Inner projections for two charged anyons with statistics parameter 2/5 in a trap

Two anyons in a plane gain the phase exp(iπα), α = 2/5, on exchange, and their wavefunction vanishes at contact. They have H = ½(p₁² + p₂² + r₁² + r₂²) + V in oscillator units, with V = 0.5/r at distance r. E is the lowest level with relative angular momentum α and an unexcited centre of mass.

Bounds are rounded outwards (lower ones down, upper ones up). Gaps come from the printed numbers.

Write the state as f(r) times the free r^(2/5) exp(−r²/4). On f, H = 12/5 + K + V, and means ⟨…⟩ have the weight r^(9/5) exp(−r²/2). Here Krᵏ = k rᵏ − k(k + 4/5) rᵏ⁻², so Kr = −(9/5)/r + r and Kr² = −28/5 + 2r². Its levels are 0, 2, 4, … ⟨Krᵏ⟩ = 0 and ⟨r⟩ = μ = √2 Γ(19/10)/Γ(7/5) ≈ 1.532963 give ⟨r⁻¹⟩ = (5/9)μ, ⟨r²⟩ = 14/5, ⟨r³⟩ = (19/5)μ, ⟨r⁴⟩ = 336/25 and ⟨r⁵⟩ = (551/25)μ.

Schwarz's inequality gives V ≥ |g⟩⟨g|/⟨g²/V⟩ for any g. Choosing g = (K − ε)f makes this weaker repulsion solvable: it lifts as many of K's levels above ε as the quadratic form G = ⟨fg⟩ + ⟨g²/V⟩ has negative directions. Try f = 1 + (5/18)r, with Kf = −(1/2)/r + (5/18)r and 1/V = r/0.5:
⟨f²⟩ = ⟨1 + (5/9)r + (25/324)r²⟩ = 1 + (5/9)μ + 35/162 = 197/162 + (5/9)μ
⟨f Kf⟩ = ⟨−(1/2)/r − 5/36 + (5/18)r + (25/324)r²⟩ = −(5/18)μ − 5/36 + (5/18)μ + 35/162 = 25/324
⟨rf²⟩ = ⟨r + (5/9)r² + (25/324)r³⟩ = μ + 14/9 + (95/324)μ = 14/9 + (419/324)μ
⟨rf Kf⟩ = ⟨−1/2 − (5/36)r + (5/18)r² + (25/324)r³⟩ = −1/2 − (5/36)μ + 7/9 + (95/324)μ = 5/18 + (25/162)μ
⟨r(Kf)²⟩ = ⟨(1/4)/r − (5/18)r + (25/324)r³⟩ = (5/36)μ − (5/18)μ + (95/324)μ = (25/162)μ.
So G ≈ 0.55030 − 4.1251ε + 7.0760ε², negative from 0.207 to 0.376. Hence E − 12/5 ≥ 0.376. This f has the exact cusp, so (K + V)f = 5/36 + (5/18)r, with mean 0.40620 and variance 0.00602. Temple's bound with the free level 2 is 0.402.

At ε = 0.403, one level must be lifted:
f = 1 + 0.24r − 0.017r²
g = −0.432/r − 0.3078 + 0.14328r − 0.027149r²
⟨fg⟩ ≈ ⟨−0.432/r − 0.41148 + 0.076752r + 0.0124708r² − 0.00895152r³ + 0.000461533r⁴⟩ ≈ −0.672757
⟨g²/V⟩ ≈ ⟨0.373248/r + 0.531878 − 0.0581062r − 0.129493r² + 0.0744842r³ − 0.0155596r⁴ + 0.00147414r⁵⟩ ≈ 0.672673.
G ≈ −0.000084 < 0, so E − 12/5 ≥ 0.403. Bazley's projection on 1, 2, 4, 8 and 16 of K's eigenfunctions gives 0.326, 0.363, 0.382, 0.392 and 0.3978.

Building f from the first n of 1, r, r², …, with Rayleigh–Ritz in the same, encloses E − 12/5. Gaps are relative to V's shift of this level, about 0.403.
n | lower | upper | gap | time
2 | 0.3996 | 0.4037 | 1.0% | 8 ms
3 | 0.40305 | 0.40333 | 0.069% | 10 ms
4 | 0.403286 | 0.403310 | 0.0060% | 20 ms
6 | 0.40330848 | 0.40330868 | 5.0×10⁻⁵% | 20 ms
8 | 0.4033086732 | 0.4033086753 | 5.2×10⁻⁷% | 20 ms
So 2.8033086732 ≤ E ≤ 2.8033086753.